A particle in a convex pentagon

The vertices are A(0, 0), B(4, 0), C(5, 3), D(2, 3) and E(0, 1). Bound the lowest eigenvalue λ of the continuum −∇² with hard walls.

Bounds are rounded outwards (lower ones down, upper ones up), and mean energies are rounded up. Gaps and errors come from the printed bounds.

Each side has a linear function d that vanishes on it, and a point's distance from it is d/|∇d|.

side | function | length | value at (5/2, 3/2) | length/distance
AB | d₁ = y | 4 | 3/2 | 8/3
BC | d₂ = y + 12 − 3x | √10 | 6 | 5/3
CD | d₃ = 3 − y | 3 | 3/2 | 2
DE | d₄ = x + 1 − y | 2√2 | 2 | 2
EA | d₅ = x | 1 | 5/2 | 2/5

The area is S = 11.5, the perimeter P = 13.9907, and the last column adds up to Q = 8.7333. As d₁ + d₃ = 3, the inradius is R ≤ 3/(1 + 1) ≤ 1.500. With j = 2.4048255… the first zero of J₀, the classical inequalities for convex regions give:

name | inequality | bound
Hersch | λ ≥ (π/2R)² | 1.096
Makai | λ ≥ (πP/4S)² | 0.9129
Faber–Krahn | λ ≥ πj²/S | 1.579
Pólya–Szegő | λ ≤ j²Q/2S | 2.196
Pólya | λ ≤ (πP/2S)² | 3.652

Next, |∇ψ|² = (1/3)(∂xψ)² + (2/21)(∂xψ + 3∂yψ)² + (1/7)(2∂xψ − ∂yψ)². The longest chords in these directions are (13/3)×(1, 0) (between E and (13/3, 1)), 1×(1, 3) (between D and (1, 0)) and (5/3)×(2, −1) (between B and (2/3, 5/3)). On a chord t×v, the squared derivative along v costs at least π²/t², so λ ≥ π²(3/169 + 2/21 + 9/175) ≥ 1.622.

Barta's bound is the infimum of −∇²φ/φ for a positive φ. With φ = d₁^0.8 d₂^0.7 d₃^0.8 d₄^0.3 d₅^0.8 that ratio is

0.16/d₁² + 2.1/d₂² + 0.16/d₃² + 0.42/d₄² + 0.16/d₅² − 1.12/(d₁d₂) + 1.28/(d₁d₃) + 0.48/(d₁d₄) + 1.12/(d₂d₃) + 1.68/(d₂d₄) + 3.36/(d₂d₅) − 0.48/(d₃d₄) − 0.48/(d₄d₅).

Exact Bernstein coefficients on 15 triangles show it to be at least 1.16. At (2.4, 1.5), where d = (1.5, 6.3, 1.5, 1.9, 2.4), it is 1.165. This bound is below Faber–Krahn's.

Crouzeix–Raviart elements prove λ₂ ≥ 3.77, so Temple's bound is mean − variance/(3.77 − mean). The trial states are d₁d₂d₃d₄d₅ times a polynomial. The mean energy and variance below belong to the polynomial that is best for Temple, and Rayleigh's upper bound has its own.

degree | terms | mean | variance | Temple | Rayleigh | gap/Rayleigh | time
0 | 1 | 2.0844 | 1.5751 | 1.149 | 2.0844 | 45% | 5 ms
1 | 3 | 1.958 | 0.9064 | 1.457 | 1.955 | 25% | 9 ms
2 | 6 | 1.9241 | 0.431 | 1.690 | 1.895 | 11% | 8 ms
4 | 15 | 1.976 | 0.378 | 1.765 | 1.887 | 6.5% | 20 ms
6 | 28 | 1.981 | 0.333 | 1.794 | 1.884 | 4.8% | 30 ms
8 | 45 | 1.9612 | 0.2663 | 1.813 | 1.88334 | 3.7% | 50 ms

Lehmann–Goerisch with 491 quintic finite-element functions gives 1.882881 ≤ λ ≤ 1.882886. Measured from the latter, Temple's error at degree 8 is about 150 times Rayleigh's. At E, with 135.0°, ψ grows as r^1.33, but these polynomials as r².